Proving the ground-state spin of a ligand-bridged pair of ions of spin 1 and 3/2, with an extra electron as the hopping varies

The cluster has six orbitals and eight electrons, with model parameters in eV:
- ion A: orbitals d₁ and d₂ at ε = −7; U = 6, J = 1
- ligand L: orbital p at ε = 0; no interaction
- ion B: orbitals d₁, d₂ and d₃ at ε = −11; U = 6, J = 1
Each atom has Σ εᵢnᵢ + U Σ nᵢ↑nᵢ↓, plus Kanamori's (U − 5J/2)nᵢnⱼ − 2J Sᵢ·Sⱼ + J(c†ᵢ↑c†ᵢ↓cⱼ↓cⱼ↑ + h.c.) for each pair of its orbitals. The hopping −t Σσ (c†ᵢσ cⱼσ + h.c.) has t = 1.5 for A(d₁)–L(p) and B(d₁)–L(p).

Let H(λ) be this Hamiltonian with every hopping multiplied by λ. E(S) is the finite model's lowest energy with eight electrons and total spin S. Which spin is lowest at each point of 0.4 ≤ λ ≤ 1.2?

Lower bounds are rounded down, intervals where the spin is proved are rounded inwards, and those that contain a crossing outwards. Percentages come from the printed intervals.

Values on a grid prove nothing in between, but each E is a minimum of functions linear in λ, and so is concave. It therefore lies above the chord through any two lower bounds, between their points, and below the straight line ⟨H(λ)⟩ of any one trial state, whose slope is that state's hopping energy per unit λ. The lower bounds below come from verified Cholesky factorizations (the numbers of multiplets are 105 for S = 1 and 15 for S = 2; 0.2 s in all), and the lines from the lowest state at each point, rounded upwards.

λ | E(1) ≥ | line above E(1) | E(2) ≥ | line above E(2) | other spins ≥
0.4 | −32.1832 | −31.811 − 0.9303λ | −32.2234 | −31.8055 − 1.0444λ | −32.1824
0.6 | −32.4194 | −31.5583 − 1.4349λ | −32.4673 | −31.6437 − 1.3724λ | −32.4151
0.8 | −32.7576 | −31.2023 − 1.9439λ | −32.7650 | −31.4933 − 1.5894λ | −32.7443
0.82 | −32.7969 | −31.1624 − 1.9932λ | −32.7970 | −31.4795 − 1.6065λ | −32.7824
0.89 | −32.9424 | −31.0185 − 2.1615λ | −32.9114 | −31.4331 − 1.6609λ | −32.9229
1 | −33.1940 | −30.7852 − 2.4086λ | −33.0981 | −31.366 − 1.732λ | −33.1650
1.2 | −33.7153 | −30.3679 − 2.7894λ | −33.4547 | −31.2615 − 1.8276λ | −33.6660

The lines above E(1) from λ = 1 and 1.2 meet at λ ≈ 1.09585, at a height of −33.4247. The nearest rival chord, under the other spins, is at −33.4051 there and clears both ends too, so S = 1 on that whole interval. Between λ = 0.89 and 0.82, the chord under E(2) minus the line −31.0185 − 2.1615λ above E(1) goes from 0.030835 to −0.00607, which gives S = 1 from 0.89 down to 0.832. The points were chosen one at a time, each near the middle of a long stretch that was still open. Using every interval's chords and the lines from its two ends, they decide this much:

point added | proved | share of the range left open
0.4 and 1.2 | S = 2 on (0.4, 0.446); S = 1 on (1.148, 1.2) | 88%
0.8 | S = 2 on (0.4, 0.502) and (0.753, 0.808); S = 1 on (0.835, 0.836) and (1.099, 1.2) | 68%
1 | S = 2 on (0.4, 0.502) and (0.753, 0.812); S = 1 on (0.828, 0.882) and (0.906, 1.2) | 36%
0.6 | S = 2 on (0.4, 0.812); S = 1 on (0.828, 0.882) and (0.906, 1.2) | 5.0%
0.89 | S = 2 on (0.4, 0.815); S = 1 on (0.824, 1.2) | 1.1%
0.82 | S = 2 on (0.4, 0.8198); S = 1 on (0.8205, 1.2) | 0.088%

The quintet and the triplet cross somewhere in 0.8198 ≤ λ ≤ 0.8205. At λ = 0.82 their lines' slopes are −1.6065 and −1.9932, so raising λ favours the triplet.